Lowest level of a nonomino with free and repulsive walls

· · A B
C D E ·
F G H I

In the union of these 9 unit squares, a particle has the energy ∫|∇ψ|² + ∮αψ², so that ∂ψ/∂n + αψ = 0 on the boundary. Here α = 3 along the bottom of B; and α = 0 (free, or Neumann) on every other wall. Bound the lowest eigenvalue λ, in the continuum. Which shared edges matter most to the lower bound?

Bounds are rounded outwards (lower ones down, upper ones up). Gaps and losses come from the printed bounds.

A constant ψ gives λ ≤ (3×1)/9 = 1/3. Along a straight run of squares, the energy per unit probability is at least the lowest level of an interval with the same length and end coefficients.

direction | runs | length | α at the ends | level ≥
along x | AB | 2 | 0, 0 | 0
along x | CDE | 3 | 0, 0 | 0
along x | FGHI | 4 | 0, 0 | 0
along y | AEH | 3 | 0, 0 | 0
along y | B | 1 | 0, 3 | 1.4219
along y | CF, DG | 2 | 0, 0 | 0
along y | I | 1 | 0, 0 | 0

No square's two runs are cheaper than A's, so slicing gives only λ ≥ 0.

From above, try a piecewise bilinear ψ with these corner values:

 ·  ·  9  8  6
20 19 14  7  1
20 19 17 17 19
20 19 19 18 18

Summed over A to I, ∫|∇ψ|² = (156 + 166 + 6 + 96 + 376 + 6 + 16 + 16 + 10)/6 = 424/3 and ∫ψ² = (3318 + 1168 + 13692 + 10758 + 6982 + 13692 + 12328 + 11350 + 11668)/36 = 21239/9. The integral of ψ² is 19 where α = 3. So λ ≤ 1785/21239 ≤ 0.08405.

Hersch's method gives each shared edge its own number p, and adds p∫ψ² over that edge to the energy on one side and −p∫ψ² on the other, which changes nothing in total. Each square then separates into intervals with these Robin coefficients at their ends (α at walls), and λ is at least the lowest square's level. The table gives each interval's two coefficients and its ground state, with rounded constants and coordinates measured within the square, and adds up the exact levels, each rounded down.

square | x ends: ground state | y ends: ground state | level ≥
A | (0, 0.964): cos(0.849x) | (−0.549, 0): cosh(0.816(1−y)) | 0.7205 − 0.6658 = 0.0547
B | (−0.964, 0): cosh(1.17(1−x)) | (3, 0): cos(1.19(1−y)) | −1.3682 + 1.4219 = 0.0537
C | (0, 0.064): cos(0.250x) | (−0.009, 0): cosh(0.0950(1−y)) | 0.0626 − 0.0091 = 0.0535
D | (−0.064, 0.207): cos(0.352x + 0.18) | (−0.068, 0): cosh(0.264(1−y)) | 0.1238 − 0.0696 = 0.0542
E | (−0.207, 0): cosh(0.471(1−x)) | (−0.152, 0.549): cos(0.526y + 0.28) | −0.2222 + 0.2762 = 0.0540
F | (0, 0.046): cos(0.213x) | (0, 0.009): cos(0.0947y) | 0.0453 + 0.0089 = 0.0542
G | (−0.046, 0.035): cosh(0.113(1−x) + 0.32) | (0, 0.068): cos(0.258y) | −0.0127 + 0.0664 = 0.0537
H | (−0.035, −0.055): cosh(0.301x − 0.12) | (0, 0.152): cos(0.380y) | −0.0908 + 0.1446 = 0.0538
I | (0.055, 0): cos(0.232(1−x)) | (0, 0): 1 | 0.0540

Hence λ ≥ 0.0535, set by C. Subdividing tightens this. Each row below uses the optimal p on its grid for the lower bound, and Rayleigh–Ritz with piecewise biquadratic functions for the upper one. Graded parts grow as 1:3:5:… from both ends.

parts per side | numbers p | functions | lower | upper | gap/upper | time
1 | 10 | 53 | 0.0540 | 0.0690 | 22% | 9 ms
2 equal | 56 | 177 | 0.0589 | 0.0664 | 11% | 20 ms
4 graded | 256 | 641 | 0.0628 | 0.0650 | 3.4% | 40 ms
8 graded | 1088 | 2433 | 0.06419 | 0.06476 | 0.88% | 0.1 s
16 graded | 4480 | 9473 | 0.06457 | 0.06472 | 0.23% | 0.6 s

The undivided squares give 0.0540 with optimal p. Here one edge at a time is held at p = 0, a plain Neumann cut, and the others are re-optimized.

edge | size of its best p | λ ≥ | loss
A–B | 0.96 | 0 | 0.0540
A–E | 0.55 | 0 | 0.0540
H–I | 0.06 | 0 | 0.0540
D–E | 0.21 | 0.0434 | 0.0106
E–H | 0.15 | 0.0471 | 0.0069
C–D | 0.06 | 0.0523 | 0.0017
D–G | 0.07 | 0.0530 | 0.0010
F–G | 0.05 | 0.0531 | 0.0009
G–H | 0.03 | 0.0535 | 0.0005
C–F | 0.01 | 0.0539 | 0.0001